Moments of a positive wave function for a quartic-plus-sextic potential in five dimensions

(a) A particle in five dimensions has H = −∇² + V with V = r⁶ + 4r⁴ (ħ²/2m = 1). E₀ is its lowest energy. Enclose E₀ by the method of Handy and Bessis, with no trial state.
(b) E₀ is its lowest energy with angular momentum ℓ = 1. The rest is as in (a).
(c) E₀ is its lowest energy with angular momentum ℓ = 2. The rest is as in (a).

Bounds are rounded outwards (lower ones down, upper ones up). Gaps and percentages come from the rounded numbers as printed.

(a) The ground state has no node, so work among radial states. Here ∇²ψ = ψ″ + 4ψ′/r, with weight r⁴.

The lowest eigenfunction ψ is positive, so μₙ = (r²ⁿ e^(−r⁴/4 − r²), ψ) are moments of a positive measure; set μ₀ = 1. Moving H onto the test function gives Eμₙ = (H(r²ⁿ e^(−r⁴/4 − r²)), ψ), which fixes each next moment.

Eμ₀ = 10μ₀ + 3μ₁ gives μ₁ = (E − 10)/3. Now μ₁ ≥ 0, that is E ≥ 10.

Eμ₁ = −10μ₀ + 18μ₁ + 7μ₂ gives μ₂ = (E² − 28E + 210)/21. By Cauchy–Schwarz, μ₀μ₂ − μ₁² ≥ 0, that is −2E² + 28E − 35 ≥ 0. Its real zeros are near 1.39 and 12.6125. It is negative for E ≥ 12.62, so E₀ < 12.62.

Eμ₂ = −28μ₁ + 26μ₂ + 11μ₃ gives μ₃ = (E³ − 54E² + 1134E − 7420)/231. By Cauchy–Schwarz, μ₁μ₃ − μ₂² ≥ 0, that is −2E⁴ + 84E³ − 763E² − 980E + 17150 ≥ 0. Its real zeros are near −4.29, 5.77, 12.24297 and 28.3. It is negative on [10, 12.242], so E₀ > 12.242.

So 12.242 ≤ E₀ ≤ 12.620, a gap of 3.1% of the zero-point energy. Numerically (uncertified) E₀ ≈ 12.3389. On the same scale the lower bounds 10.000 and 12.242 miss it by 19% and 0.79%, and the upper by 2.3%.

(b) Writing ψ = rYf(r), with Y a spherical harmonic, makes f a radial function in 7 dimensions, with ∇²f = f″ + 6f′/r and weight r⁶.

The lowest eigenfunction f is positive, so μₙ = (r²ⁿ e^(−r⁴/4 − r²), f) are moments of a positive measure; set μ₀ = 1. Moving H onto the test function gives Eμₙ = (H(r²ⁿ e^(−r⁴/4 − r²)), f), which fixes each next moment.

Eμ₀ = 14μ₀ + 5μ₁ gives μ₁ = (E − 14)/5. Now μ₁ ≥ 0, that is E ≥ 14.

Eμ₁ = −14μ₀ + 22μ₁ + 9μ₂ gives μ₂ = (E² − 36E + 378)/45. By Cauchy–Schwarz, μ₀μ₂ − μ₁² ≥ 0, that is −2E² + 36E + 63 ≥ 0. Its real zeros are near −1.61 and 19.6066. It is negative for E ≥ 19.61, so E₀ < 19.61.

Eμ₂ = −36μ₁ + 30μ₂ + 13μ₃ gives μ₃ = (E³ − 66E² + 1782E − 15876)/585. By Cauchy–Schwarz, μ₁μ₃ − μ₂² ≥ 0, that is −2E⁴ + 108E³ − 1161E² − 6804E + 71442 ≥ 0. Its real zeros are near −7.66, 6.92, 18.7107 and 36.0. It is negative on [14, 18.71], so E₀ > 18.71.

So 18.71 ≤ E₀ ≤ 19.61, a gap of 4.7% of the height above the bottom of the well. Numerically (uncertified) E₀ ≈ 19.007. On the same scale the lower bounds 14.00 and 18.71 miss it by 26% and 1.6%, and the upper by 3.2%.

(c) Writing ψ = r²Yf(r), with Y a spherical harmonic, makes f a radial function in 9 dimensions, with ∇²f = f″ + 8f′/r and weight r⁸.

Eμ₀ = 18μ₀ + 7μ₁ gives μ₁ = (E − 18)/7. Now μ₁ ≥ 0, that is E ≥ 18.

Eμ₁ = −18μ₀ + 26μ₁ + 11μ₂ gives μ₂ = (E² − 44E + 594)/77. By Cauchy–Schwarz, μ₀μ₂ − μ₁² ≥ 0, that is −2E² + 44E + 297 ≥ 0. Its real zeros are near −5.42 and 27.416. It is negative for E ≥ 27.5, so E₀ < 27.5.

Eμ₂ = −44μ₁ + 34μ₂ + 15μ₃ gives μ₃ = (E³ − 78E² + 2574E − 28908)/1155. By Cauchy–Schwarz, μ₁μ₃ − μ₂² ≥ 0, that is −2E⁴ + 132E³ − 1551E² − 21780E + 215622 ≥ 0. Its real zeros are near −11.8, 8.06, 25.7161 and 44.0. It is negative on [18, 25.71], so E₀ > 25.71.

So 25.71 ≤ E₀ ≤ 27.50, a gap of 6.8% of the height above the bottom of the well. Numerically (uncertified) E₀ ≈ 26.396. On the same scale the lower bounds 18.00 and 25.71 miss it by 32% and 2.6%, and the upper by 4.2%.